Delsarte–Yudin bounds for 97 pure states on ℂP³ with the softened repulsion 1/(r² + 0.5)³

N = 97 pure states of a system with 4 levels act as classical particles. Unit vectors x and y have the distance r = √(1 − |⟨x,y⟩|²). The energy E sums 1/(r² + 0.5)³ over all 4656 pairs, and E₀ is its minimum.

Bounds are rounded outwards (lower ones down, upper ones up). Gaps come from the printed bounds, and shares of the gap are rounded so that they add up.

With t = |⟨x,y⟩|², a pair has f(t) = 1/(1.5 − t)³. The zonal polynomials of ℂP³ are P₁ = (4t − 1)/3, P₂ = (15t² − 10t + 1)/6, P₃ = (56t³ − 63t² + 18t − 1)/10, P₄ = (210t⁴ − 336t³ + 168t² − 28t + 1)/15, … By the addition theorem, each structure factor S_k = 1 + (2/97) Σ_pairs P_k(t) is a sum of squares. For h = Σ c_k P_k,
E = 4704.5 c₀ − 48.5 h(1) + Σ_pairs (f − h) + 48.5 Σ_(k≥1) c_k S_k,
so E₀ ≥ 4704.5 c₀ − 48.5 h(1) if h ≤ f and c₁, c₂, … ≥ 0.

Where should h touch f? The uniform moments are ⟨t^j⟩ = 1/4, 1/10, 1/20, 1/35, … If S₁ to S_m vanished, a particle's 96 partners would have Σ t^j = 97⟨t^j⟩ − 1 = 93/4, 87/10, 77/20, 62/35, … up to j = m. Rule m, the Gauss or Radau quadrature for these sums, puts w partners at each root t of a polynomial. As f's derivatives are nonnegative, its Hermite interpolant there is an h ≤ f. Each has c_k ≥ 0, and proves E₀ ≥ 48.5 Σ w f. The last column is the rule's own 1 + Σ w P_(m+1)(t), which no real configuration can make negative. All entries are calculated from the unrounded t and w.
m | polynomial | t (w) | f(t) | lower bound | S_(m+1)
1 | 128t − 31 | 0.242 (96) | 0.5025 | 2339 | −7.7
2 | t(155t − 58) | 0 (33.87), 0.374 (62.13) | 0.2963, 0.7008 | 2598.5 | −3.3
3 | 405t² − 230t + 19 | 0.100 (58.92), 0.468 (37.08) | 0.3647, 0.9087 | 2676.37 | 0.096
At m = 4 the rule needs w = −3.4 at t = 0. Rule 3 has S₅ = 3.1, S₆ = −0.0075, S₇ = 0.63, S₈ = 1.5, S₉ = 0.87.

For an explicit h of degree 3, round the nodes to 0.1, 0.1, 0.45, 0.45 (doubled where h is tangent). Calculated unrounded and shown to 6 decimals, f's divided differences are
order 0: 0.364431, 0.364431, 0.863838, 0.863838
order 1: 0.780925, 1.426875, 2.468107
order 2: 1.845571, 2.974951
order 3: 3.226799
h = 0.364431 + 0.780925(t − 0.1) + 1.845571(t − 0.1)² + 3.226799(t − 0.1)²(t − 0.45)
= 0.290274 + 0.73449t − 0.251848t² + 3.226799t³
= 0.610052 + 1.462129 P₁ + 1.35132 P₂ + 0.576214 P₃.
Here f − h = (t − 0.1)²(t − 0.45)² f⁽⁴⁾(ξ)/24 ≥ 0, h(1) = 3.999715 and E₀ ≥ 2676.0.

Rule 3 violates S₆ ≥ 0. Linear programs go further, with h ≤ f proved in interval arithmetic.
degree | k > 3 held at S_k ≈ 0 | nearest shells t (w) with w ≥ 0.01, uncertified | lower bound | next S_k ≤ −0.002 (k ≤ 16) | seconds
6 | 6 | 0 (0.07), 0.101 (58.86), 0.468 (37.06) | 2676.40 | – | 0.03

The best of 1000 numerical descents has, numerically, 97 inequivalent sites, with t from 0.0003 to 0.597. Its verified energy gives 2676.40 ≤ E₀ ≤ 2683.99. Random positions average 2929.4, so the correlation energy (the amount that the upper bound saves) is 245.4. Relative to the correlation energy, the gap is 141% at degree 1, 35% at 2, 3.1% at 3 and 3.1% at 6.

Of the remaining gap of 7.59, Σ (f − h) supplies 71.4% (all shares are uncertified, and from unrounded values). Here the trial's pairs are assigned to the relaxed optimum's nearest shell in t:
r | partners, relaxed | partners, trial | share of gap
0.730 | 37.1 | 35.98 | 52.4%
0.948 | 58.9 | 52.37 | 17.4%
1.000 | 0.075 | 7.65 | 1.6%
The S_k supply 28.6%. Forbidding P_k at degree 6 adds the last column to the relative gap. A 0 means zero within the solvers' tolerance.
k | c_k | relaxed S_k | trial S_k | share of gap | loss
1 | 1.46 | 0 | 5.4×10⁻⁵ | under 0.1% | 447%
2 | 1.36 | 0 | 0.00058 | 0.5% | 121%
3 | 0.562 | 0 | 0.011 | 3.9% | 29%
4 | 0 | 0.098 | 0.57 | 0% | 0
5 | 0 | 3.1 | 2.2 | 0% | 0
6 | 0.0687 | 0 | 0.55 | 24.2% | 0.010%

No slack term can exceed the gap, so a ground state has S₁ ≤ 7.59/(48.5c₁) ≤ 0.11.